Thermal correlation of the spin-½ Heisenberg ferromagnet on the kagome lattice with two types of bond at T = 16

The infinite kagome lattice has sites A, B and C in each cell (x,y). With a bare letter meaning cell 0, the bonds of type 1 are the translates of A–B, A–C and B–C; those of type 2 are the translates of A–B(−1,0), A–C(0,−1) and B–C(1,−1). Each site has Pauli matrices σ = (X, Y, Z), and H is the sum of −σᵢ·σⱼ over bonds of type 1 and −2 σᵢ·σⱼ over bonds of type 2. Bound ⟨Z₁Z₂⟩, where spin 1 is on A and spin 2 is on B(−1,0), in any equilibrium state at temperature T = 16 that has all of H's symmetries.

Bounds are rounded outwards (lower ones down, upper ones up), unless marked "about". Gaps come from the printed numbers.

In equilibrium no local operator a can lower the free energy, which gives the energy–entropy balance ⟨a†[H,a]⟩/T ≥ ⟨a†a⟩ ln(⟨a†a⟩/⟨aa†⟩). The right side is convex, and so at least its tangent (1 + t)⟨a†a⟩ − c⟨aa†⟩ whenever c ≥ eᵗ.

Number the nearby sites 3 = B, 4 = C, 5 = C(0,−1), 6 = A(−1,0), 7 = C(−1,0). Then [H, Z₁] = 2iY₁X₃ − 2iX₁Y₃ + 2iY₁X₄ − 2iX₁Y₄ + 4iY₁X₂ − 4iX₁Y₂ + 4iY₁X₅ − 4iX₁Y₅, and so on. Symmetry, with complex conjugation, reduces the averages needed below to m₁ = ⟨Z₁Z₂⟩, m₂ = ⟨Z₁Z₃⟩, m₃ = ⟨Z₂Z₃⟩ and m₄ = ⟨Z₂Z₄⟩. Each inequality is scaled to whole numbers.

For a lower bound:
a = X₁X₂ − Y₁Y₂ has ⟨a†a⟩ = 2 + 2m₁, ⟨aa†⟩ = 2 + 2m₁ and ⟨a†[H,a]⟩ = 48m₁ + 32m₂ + 8m₃ + 8m₄, and with t = 0, c = 1 gives 6m₁ + 4m₂ + m₃ + m₄ ≥ 0.
a = X₂ − X₁ − iY₁Z₂ has ⟨a†a⟩ = 3 − 6m₁, ⟨aa†⟩ = 3 + 2m₁ and ⟨a†[H,a]⟩ = −16 + 72m₁ + 32m₂ − 8m₃ − 8m₄, and with t = 0, c = 1 gives −2 + 25m₁ + 4m₂ − m₃ − m₄ ≥ 0.
The positive operator (1 − X₁X₃)(1 − Y₁Y₃) gives 1 − 3m₂ ≥ 0.
Added with weights 2, 2, 5, these make 1 + 62m₁ + m₂ ≥ 0. As no m exceeds 1 in size, m₁ ≥ −1/31, about −0.032.

For an upper bound:
a = X₂ − X₁ + iY₁Z₂ − iZ₁Y₂ has ⟨a†a⟩ = 4 + 4m₁, ⟨aa†⟩ = 4 − 12m₁ and ⟨a†[H,a]⟩ = 32 + 96m₁ + 48m₂ + 8m₃ + 8m₄, and with t = 1, c = 11/4 gives 10 − 70m₁ + 6m₂ + m₃ + m₄ ≥ 0.
The positive operator (1 − X₁X₃)(1 − Y₁Y₃) gives 1 − 3m₂ ≥ 0.
Added with weights 1, 2, these make 12 − 70m₁ + m₃ + m₄ ≥ 0. As no m exceeds 1 in size, m₁ ≤ 1/5.

Imposing this for every a on k connected sites, at 12 equally spaced t up to ±0.6875, with stationarity and positive density matrices on k + 1 sites, is a semidefinite program. Gaps are relative to a 14-site cluster's uncertified 0.12.
k | shapes of k sites | unknown averages | m₁ ≥ | m₁ ≤ | gap | time
1 | 1 | 2 | −0.169 | 0.334 | 419% | 0.05 s
2 | 2 | 4 | 0.066 | 0.150 | 70% | 0.1 s
3 | 4 | 41 | 0.088 | 0.138 | 42% | 1 s

At k = 3, the range is [−0.334, 0.334] without the balance inequalities, [0.083, 0.302] with only the negative t, [0.073, 0.139] with only the positive t, and [0.087, 0.144] with four t up to ±0.5625. Leaving out stationarity changes neither end by as much as 0.001. At other temperatures, with the t spaced to suit, it is [0.029, 0.033] at T = 64, [0.054, 0.067] at T = 32, [0.110, 0.261] at T = 8 and [0.124, 0.333] at T = 4.